Local energies of the spin-½ XYZ chain

Each site n ∈ ℤ has a spin Sₙ of length ½ (ħ = 1), and

H = Σₙ [SˣₙSˣₙ₊₁ + 0.25 SʸₙSʸₙ₊₁ + 0.2 SᶻₙSᶻₙ₊₁].

Bound the ground-state energy per site, e, by Barta's inequality with Jastrow functions.

Bounds are rounded outwards (lower ones down, upper ones and ⟨H⟩ up). Gaps come from the printed bounds.

Turning S₁, S₃, … by π about z leaves no positive off-diagonal element. The ground state is then nonnegative, so for any ψ > 0, e is an average of the local energy Hψ/ψ per site over configurations, and at least its minimum.

For ψ = 1 the local energy is −0.1375 on the repeated pattern ↑, −0.3625 on ↑↓, −0.2875 on ↑↑↓ and −0.25 on ↑↑↑↓, and a search of all patterns finds nothing lower than −0.3625.

For ψ = Πₙ u^(2 SᶻₙSᶻₙ₊₁), lowering Sᶻₙ and lowering Sᶻₙ₊₁ multiplies ψ by u^(−2Sᶻₙ₋₁ − 2Sᶻₙ₊₂); lowering Sᶻₙ and raising Sᶻₙ₊₁, by u^(−2Sᶻₙ₋₁ + 2Sᶻₙ₊₂) (with the values before the move).

pattern | local energy | at u = 6/7
↑ | 0.05 − 0.1875u⁻² | −0.2052
↑↓ | −0.05 − 0.3125u² | −0.2796
↑↑↓ | −0.225 − 0.0625u² | −0.2709
↑↑↑↓ | −0.25 | −0.2500
↑↑↓↓ | −0.15625u⁻² − 0.09375u² | −0.2816

Each piece of the local energy depends on at most four consecutive spins, so a configuration is a path through overlapping words, and the lowest is a cycle. The table shows a few, including the lowest from a search of them all, the pattern ↑↑↓↓, so e ≥ −0.2816.

A matrix-product state of bond dimension 16 gives e ≤ −0.26249. Each row below optimizes one factor for every product of z components of its type and of even degree. The factors printed above were simplified, so a row of the same type can do better. A gap is the distance to −0.26249 as a fraction of |e| ≈ 0.26249.

products | factors | e ≥ | gap | some lowest patterns | ⟨H⟩ in ψ | time
pairs, distance ≤ 1 | 1 | −0.281 | 7.1% | ↑↓, ↑↑↓↓ | −0.2610 | 0.01 s
pairs, distance ≤ 2 | 2 | −0.274 | 4.4% | ↑, ↑↓, ↑↑↓↓ | −0.26233 | 0.01 s
pairs, distance ≤ 3 | 3 | −0.2705 | 3.1% | ↑, ↑↓, ↑↑↓↓ | −0.26220 | 0.01 s
pairs, distance ≤ 4 | 4 | −0.2679 | 2.1% | ↑↓, ↑↑↓↓, ↑↑↓↑↓↓ | −0.26232 | 0.01 s
pairs, distance ≤ 5 | 5 | −0.2679 | 2.1% | ↑, ↑↓, ↑↑↓↓ | −0.26232 | 0.03 s
pairs, distance ≤ 6 | 6 | −0.2678 | 2.0% | ↑↓, ↑↑↓↓, ↑↓↑↓↓ | not computed | 0.1 s
degree ≤ 4, distance ≤ 5 | 15 | −0.2643 | 0.69% | ↑↓, ↑↑↓↓, ↑↑↑↑↓ | −0.26246 | 0.1 s
degree ≤ 4, distance ≤ 6 | 26 | −0.2637 | 0.46% | ↑↓, ↑↑↓↓, ↑↑↓↑↓↓ | not computed | 0.6 s

So local energies and that state give −0.2637 ≤ e ≤ −0.26249. The lower bound comes from the optimized factors of the row “degree ≤ 4, distance ≤ 6”, by a separate certificate that is not printed. For comparison, locally translation-invariant density matrices on seven spins give e ≥ −0.26315 (0.3 s), a gap of 0.00066, which is 1.8 times narrower than the 0.00121 of local energies. Altogether, with those density matrices, −0.26315 ≤ e ≤ −0.26249.